Seven quantum particles joined as a network of 8 bonds: bounds from springs

Seven distinguishable particles of mass 1 move in the two-dimensional continuum at zero total momentum. They are bonded along 12, 14, 15, 24, 25, 26, 27, 35, and H = Σpᵢ²/2mᵢ + Σ_bonds v(r), with ħ = 1. Bound the ground-state energy E for v = √r and v = r.

Bounds are rounded outwards (lower ones down, upper ones up), and the constants in their formulas in the safe direction. Percentages come from the printed numbers.

If the kinetic energy is at least Σap², with each p conjugate to its bond, then E is at least the sum of the lowest levels e(a) of ap² + v. The naive split divides each particle's 1/2m equally among its bonds. Any springs kr²/2 on the bonds give a split that wastes nothing: if their ground state has ⟨r²⟩ = D on a bond, then a = kD²/2 and p = Σₗ⟨rₗ·r⟩pₗ/⟨r²⟩ (optimized Hall–Post). In the tables D, a and e are rounded down in turn, and sums count each bond of a row. For k = 1 the normal modes' z = ω² solve (z − 1)(z⁵ − 15z⁴ + 80z³ − 184z² + 176z − 56) = 0, and are 0.647, 1, 1.19, 2.77, 4.34, 6.06, so Σω = ΣD ≈ 9.10.
bonds | naive a | D | a
12 | 1/6 + 1/10 = 4/15 | 0.95623 | 0.45718
14 | 1/6 + 1/4 = 5/12 | 1.10197 | 0.60716
15 | 1/6 + 1/6 = 1/3 | 1.06717 | 0.56942
24 | 1/10 + 1/4 = 7/20 | 1.05960 | 0.56137
25 | 1/10 + 1/6 = 4/15 | 1.01784 | 0.51799
26, 27 | 1/10 + 1/2 = 3/5 | 1.28796 | 0.82942
35 | 1/2 + 1/6 = 2/3 | 1.32413 | 0.87666

For v = √r, scaling gives e(a) ≥ 1.51575 a^(1/5). The best springs obey k ∝ 1/D^(3/4), solved by iteration (0.06 s) and rounded.
bond | naive e | e at k = 1 | tuned k | D | a | e
12 | 1.163 | 1.29611 | 1 | 0.98473 | 0.48484 | 1.31143
14 | 1.272 | 1.37179 | 0.89 | 1.15664 | 0.59532 | 1.36639
15 | 1.216 | 1.35429 | 0.91 | 1.11464 | 0.56530 | 1.35233
24 | 1.228 | 1.35044 | 0.91 | 1.11287 | 0.56350 | 1.35146
25 | 1.163 | 1.32889 | 0.94 | 1.06369 | 0.53177 | 1.33589
26 (×2) | 1.368 | 1.46009 | 0.73 | 1.49563 | 0.81647 | 1.45551
35 | 1.397 | 1.47636 | 0.71 | 1.55751 | 0.86117 | 1.47111
Summing over bonds gives E ≥ 10.175 (naive), 11.09806 (k = 1) and 11.09963 (tuned k). Parabolas α + 0.336 kr²/2 that touch v lie above it, so envelope theory gives Σα + Σω ≤ 7.250 + 8.331 × √0.336, and E ≤ 12.080. A Gaussian with variances sD has ⟨H⟩ ≤ 2.0827/s + 9.0892 s^(1/4), so E ≤ 11.166 at s = 0.933. Write it as exp(−ρ²/4s). Any function of this hyperradius ρ sees at most −0.69424∇² + 4.9614 √ρ in 12 dimensions, the operator that reproduces those terms, so E ≤ 11.151.
Thus 11.09963 ≤ E ≤ 11.151. Relative to the best upper bound, the three splits fall short by 8.8%, 0.47% and 0.46%, and the envelope misses by 8.3%. Tuning the springs closes 3% of the gap left at k = 1.

For v = r, scaling gives e(a) ≥ 1.73721 a^(1/3). The best springs obey k ∝ 1/√D, solved by iteration (0.06 s) and rounded.
bond | naive e | e at k = 1 | tuned k | D | a | e
12 | 1.118 | 1.33828 | 1 | 0.97381 | 0.47415 | 1.35464
14 | 1.297 | 1.47102 | 0.93 | 1.13616 | 0.60024 | 1.46541
15 | 1.204 | 1.43989 | 0.94 | 1.09651 | 0.56509 | 1.43623
24 | 1.224 | 1.43307 | 0.94 | 1.09316 | 0.56164 | 1.43330
25 | 1.118 | 1.39516 | 0.97 | 1.04376 | 0.52837 | 1.40442
26 (×2) | 1.465 | 1.63221 | 0.83 | 1.40720 | 0.82178 | 1.62718
35 | 1.517 | 1.66263 | 0.82 | 1.45485 | 0.86780 | 1.65701
Summing over bonds gives E ≥ 10.408 (naive), 12.00447 (k = 1) and 12.00537 (tuned k). Parabolas α + 1.02 kr²/2 that touch v lie above it, so envelope theory gives Σα + Σω ≤ 4.345 + 8.631 × √1.02, and E ≤ 13.062. A Gaussian with variances sD has ⟨H⟩ ≤ 2.15754/s + 10.9612 √s, so E ≤ 12.051 at s = 0.537. Functions of its hyperradius see at most −0.719180∇² + 3.23077 ρ in 12 dimensions, so E ≤ 12.040.
Thus 12.00537 ≤ E ≤ 12.040. Relative to the best upper bound, the three splits fall short by 14%, 0.30% and 0.29%, and the envelope misses by 8.5%. Tuning the springs closes 3% of the gap left at k = 1.